A rational local energy for a three-term power-law potential in three dimensions

(a) A particle in three dimensions has H = −∇² + V with V = r²/4 + 9r + 4/r² (ħ²/2m = 1). E₀ is its lowest energy with angular momentum ℓ = 1. Bound E₀ by Barta's inequality, with a polynomial factor in the positive function, and by a trial state.
(b) As in (a), with V = r² + 9r + 4/r².
(c) As in (a), with V = 2r² + 9r + 4/r².

Bounds are rounded outwards (lower ones down, upper ones up). Gaps and percentages come from the rounded numbers as printed.

(a) Writing ψ = rYf(r), with Y a spherical harmonic, makes f a radial function in 5 dimensions, with ∇²f = f″ + 4f′/r and weight r⁴.

If f > 0 and U = Hf/f, the energy of any gf is ∫f²(g′² + Ug²) with the same weight, so E₀ ≥ inf U.

Take f = φ = r e^(−2r). Then
  f′/φ = 1/r − 2
  ∇²f/φ = 4 − 12/r + 4/r²
  U = r²/4 + 9r − 4 + 12/r
  r(U − 205/12) = r³/4 + 9r² − 253r/12 + 12 = (r − 1)²(r/4 + 4/3) + (49/6)(r − 8/7)² ≥ 0
so E₀ ≥ 205/12 > 17.083.

Take f = (1 + 3r)φ with φ = r e^(−3r). Then
  f′/φ = −9r + 3 + 1/r
  ∇²f/φ = 27r − 63 + 12/r + 4/r²
  U = (3r³/4 + 109r²/4 − 18r + 63)/(1 + 3r)
  (3r + 1)(U − 71/4) = 3r³/4 + 109r²/4 − 285r/4 + 181/4 = (r − 1)²(3r/4 + 79/32) + (841/32)(r − 37/29)² ≥ 0
so E₀ ≥ 71/4 = 17.75.

Take f = (1 − 7r/4 + 17r²/4)φ with φ = r e^(−4r). It is positive, as 17r²/4 − 7r/4 + 1 = (17/4)(r − 7/34)² + 223/272. Then
  f′/φ = −17r² + 79r/4 − 15/2 + 1/r
  ∇²f/φ = 68r² − 198r + 297/2 − 83/(2r) + 4/r²
  U = (17r⁴/16 + 605r³/16 − 167r²/2 + 207r − 263/2 + 69/(2r))/(1 − 7r/4 + 17r²/4)
  r(17r² − 7r + 4)(U − 295/16) = 17r⁵/4 + 605r⁴/4 − 10359r³/16 + 15313r²/16 − 2399r/4 + 138 = (r − 4/3)²[(r − 2/3)²(17r/4 + 673/4) + 145r/144 + 1187/432] + 211r/324 + 43/243 ≥ 0
so E₀ ≥ 295/16 > 18.437.

Upper bound. The mean energy of any trial state is at least E₀. The state f = r e^(−a²r²/2) has ⟨rⁿ⁺²⟩/⟨rⁿ⟩ = (n + 7)/(2a²) and ⟨r⟩ = 16/(5√π·a), and kinetic energy 19a²/10. So ⟨H⟩ = 19a²/10 + 7/(8a²) + 144/(5√π·a) + 8a²/5, which has a minimum near a = 1.36, and a = 4/3 gives E₀ ≤ 152/45 + 63/128 + 108/(5√π) + 128/45 < 18.901.

So 18.437 ≤ E₀ ≤ 18.901, a gap of 8.2% of the height above the bottom of the well (5.66). Numerically (uncertified) E₀ ≈ 18.8701. On the same scale the lower bounds 17.083, 17.750 and 18.437 miss it by 32%, 20% and 7.7%, and the upper by 0.55%.

(b) Take f = φ = r e^(−3r). Then
  f′/φ = 1/r − 3
  ∇²f/φ = 9 − 18/r + 4/r²
  U = r² + 9r − 9 + 18/r
  r(U − 109/6) = r³ + 9r² − 163r/6 + 18 = (r − 5/4)²(r + 23/2) + r/48 + 1/32 ≥ 0
so E₀ ≥ 109/6 > 18.16.

Take f = (1 + 3r)φ with φ = r e^(−3r). Then
  f′/φ = −9r + 3 + 1/r
  ∇²f/φ = 27r − 63 + 12/r + 4/r²
  U = (3r³ + 28r² − 18r + 63)/(1 + 3r)
  (3r + 1)(U − 113/6) = 3r³ + 28r² − 149r/2 + 265/6 = 3r(r − 1)² + 34(r − 155/136)² + 5/1632 ≥ 0
so E₀ ≥ 113/6 > 18.83.

Take f = (1 − 2r + 5r²)φ with φ = r e^(−17r/4). It is positive, as 5r² − 2r + 1 = (r − 1)² + 4r². Then
  f′/φ = −85r²/4 + 47r/2 − 33/4 + 1/r
  ∇²f/φ = 1445r²/16 − 1989r/8 + 2817/16 − 91/(2r) + 4/r²
  U = (5r⁴ + 43r³ − 1717r²/16 + 2061r/8 − 2497/16 + 75/(2r))/(1 − 2r + 5r²)
  r(5r² − 2r + 1)(U − 315/16) = 5r⁵ + 43r⁴ − 823r³/4 + 297r² − 703r/4 + 75/2 = (r − 3/5)²[5r(r − 3/2)² + 64(r − 5/4)² + 25/153] + (5329/7650)(r − 105/73)² ≥ 0
so E₀ ≥ 315/16 > 19.68.

Upper bound. The state f = r e^(−a²r²/2) has ⟨rⁿ⁺²⟩/⟨rⁿ⟩ = (n + 7)/(2a²) and ⟨r⟩ = 16/(5√π·a), and kinetic energy 19a²/10. So ⟨H⟩ = 19a²/10 + 7/(2a²) + 144/(5√π·a) + 8a²/5, which has a minimum near a = 1.44, and a = 17/12 gives E₀ ≤ 5491/1440 + 504/289 + 1728/(85√π) + 289/90 < 20.24.

So 19.68 ≤ E₀ ≤ 20.24, a gap of 8.8% of the height above the bottom of the well (6.36). Numerically (uncertified) E₀ ≈ 20.211. On the same scale the lower bounds 18.16, 18.83 and 19.68 miss it by 32%, 22% and 8.3%, and the upper by 0.46%.

(c) Take f = φ = r e^(−3r). Then
  f′/φ = 1/r − 3
  ∇²f/φ = 9 − 18/r + 4/r²
  U = 2r² + 9r − 9 + 18/r
  r(U − 39/2) = 2r³ + 9r² − 57r/2 + 18 = 2r(r − 1)² + 13(r − 61/52)² + 23/208 ≥ 0
so E₀ ≥ 39/2 = 19.5.

Take f = (1 − 9r/4 + 21r²/4)φ with φ = r e^(−9r/2). It is positive, as 21r²/4 − 9r/4 + 1 = (21/4)(r − 3/14)² + 85/112. Then
  f′/φ = −189r²/8 + 207r/8 − 9 + 1/r
  ∇²f/φ = 1701r²/16 − 4509r/16 + 783/4 − 99/(2r) + 4/r²
  U = (21r⁴/2 + 171r³/4 − 1993r²/16 + 4653r/16 − 699/4 + 81/(2r))/(1 − 9r/4 + 21r²/4)
  r(21r² − 9r + 4)(U − 169/8) = 42r⁵ + 171r⁴ − 7535r³/8 + 10827r²/8 − 1567r/2 + 162 = (r − 7/6)²[(r − 2/3)²(42r + 69) + 256(r − 7/12)² + 138r/343 + 548/441] + 611r³/2744 + 4073r²/3528 ≥ 0
so E₀ ≥ 169/8 = 21.125.

Upper bound. The state f = r e^(−a²r²/2) has ⟨rⁿ⁺²⟩/⟨rⁿ⟩ = (n + 7)/(2a²) and ⟨r⟩ = 16/(5√π·a), and kinetic energy 19a²/10. So ⟨H⟩ = 19a²/10 + 7/a² + 144/(5√π·a) + 8a²/5, which has a minimum near a = 1.54, and a = 31/20 gives E₀ ≤ 18259/4000 + 2800/961 + 576/(31√π) + 961/250 < 21.806.

So 21.125 ≤ E₀ ≤ 21.806, a gap of 9.5% of the height above the bottom of the well (7.16). Numerically (uncertified) E₀ ≈ 21.7889. On the same scale the lower bounds 19.500 and 21.125 miss it by 32% and 9.3%, and the upper by 0.24%.